Frustrating spins 1/2 and 2 on a fan of 4 triangles

Sites 1, 3, 5 have spin s = 2; sites 2, 4, 6 have spin s = 1/2. H = Σ J Sᵢ·Sⱼ over 9 bonds:
J = 1 on 1–2, 1–6, 2–3, 3–4, 3–6, 4–5, 5–6
J = x on 2–6, 4–6
As x rises from 0, bound the first point x* at which the ground state's total spin changes.

Bounds are rounded outwards (lower ones down, upper ones up), and the intercepts and slopes of the states' lines are rounded up. Percentages come from the printed bounds.

Write H = A + xB. For x ≤ 0, Lieb–Mattis applies to the sublattices {1,3,5} and {2,4,6}, of spins 3×2 = 6 and 3×1/2 = 3/2, so S = 9/2. Let E be the lowest energy with S = 9/2, and F that of the other 7 sectors. Certified diagonalization (<0.1 s) gives, at x = 0:
S | multiplets | energy ≥ | slope ⟨B⟩ ≤
1/2 | 16 | −5.159 | 0.412
3/2 | 29 | −6.034 | 0.424
5/2 | 33 | −6.863 | 0.439
7/2 | 28 | −7.665 | 0.457
9/2 | 20 | −8.447 | 0.475
11/2 | 12 | −4.394 | 0.288
13/2 | 5 | 0.325 | −0.060
15/2 | 1 | 6.999 | 0.501

Split B into solvable pieces, with S(…) summing spins:
  S₆·S(2,4) ≥ −(1/2)×(1 + 1) = −1
So B ≥ −1. By Weyl, F ≥ −7.665 − x while E's state at x = 0 gives E ≤ −8.446 + 0.475x, so x* ≥ 0.781/1.475 ≥ 0.529.

E and F are concave, so they lie above their chords and below their states' lines ⟨A⟩ + x⟨B⟩. The spin holds while one of E's lines is under F's chords, and has changed once one of F's lines is under E's chords. A coarse scan first finds the spin changed at x = 5, so start there.
x = 5: E ≥ −7.13 with line −2.324 − 0.96x, and F ≥ −7.263 (S = 11/2) with line −2.481 − 0.956x.
  −8.446 + 0.475x minus F's chord is −0.781 at 0 and 1.192 at 5, so x* ≥ 5×0.781/1.973 ≥ 1.97.
  −2.481 − 0.956x minus E's chord is 5.966 at 0 and −0.131 at 5, so x* ≤ 5×5.966/6.097 ≤ 4.90.
x = 3: E ≥ −7.073 with line −8.335 + 0.421x, and F ≥ −6.372 (S = 7/2) with line −7.504 + 0.378x.
  [0, 3] is safe: at worst, where two of E's lines meet at 0.111/0.054, −7.469 < −6.780.
  −8.335 + 0.421x minus F's chord is −0.7 at 3 and 1.033 at 5, so x* ≥ 3 + 2×0.7/1.733 ≥ 3.80.
  −2.481 − 0.956x minus E's chord is 1.724 at 3 and −0.131 at 5, so x* ≤ 3 + 2×1.724/1.855 ≤ 4.86.
x = 4.5: E ≥ −6.747 with line −4.975 − 0.393x, and F ≥ −6.788 (S = 11/2) with line −2.536 − 0.944x.
  −8.335 + 0.421x minus F's chord is −0.7 at 3 and 0.3475 at 4.5, so x* ≥ 3 + 1.5×0.7/1.0475 ≥ 4.00.
  −2.536 − 0.944x minus E's chord is 1.705 at 3 and −0.037 at 4.5, so x* ≤ 3 + 1.5×1.705/1.742 ≤ 4.47.
x = 4.2: E ≥ −6.694 with line −6.804 + 0.027x, and F ≥ −6.506 (S = 11/2) with line −2.576 − 0.935x.
  [3, 4.2] is safe: at worst, at 4.2, −6.690 < −6.506.
  −4.975 − 0.393x minus F's chord is −0.1196 at 4.2 and 0.0445 at 4.5, so x* ≥ 4.2 + 0.3×0.1196/0.1641 ≥ 4.418.
  −2.536 − 0.944x minus E's chord is 0.1932 at 4.2 and −0.037 at 4.5, so x* ≤ 4.2 + 0.3×0.1932/0.2302 ≤ 4.452.
x = 4.44: E ≥ −6.7257 with line −5.3661 − 0.3061x, and F ≥ −6.7309 (S = 11/2) with line −2.5438 − 0.943x.
  −5.3661 − 0.3061x minus F's chord is −0.14572 at 4.2 and 0.005716 at 4.44, so x* ≥ 4.2 + 0.24×0.14572/0.151436 ≥ 4.4309.
  −2.5438 − 0.943x minus E's chord is 0.1896 at 4.2 and −0.00502 at 4.44, so x* ≤ 4.2 + 0.24×0.1896/0.19462 ≤ 4.4339.

So 4.4309 ≤ x* ≤ 4.4339. The width is 0.068% of the lower end, and Weyl's bound reached 12% of that end. To first order in x, S = 13/2 would cross at (0.325 + 8.447)/(0.475 + 0.06) ≈ 16.4. Classical spins start to cant near 3.33. Further diagonalization finds a ground state with S = 11/2 at x = 4.45, 5 and 10.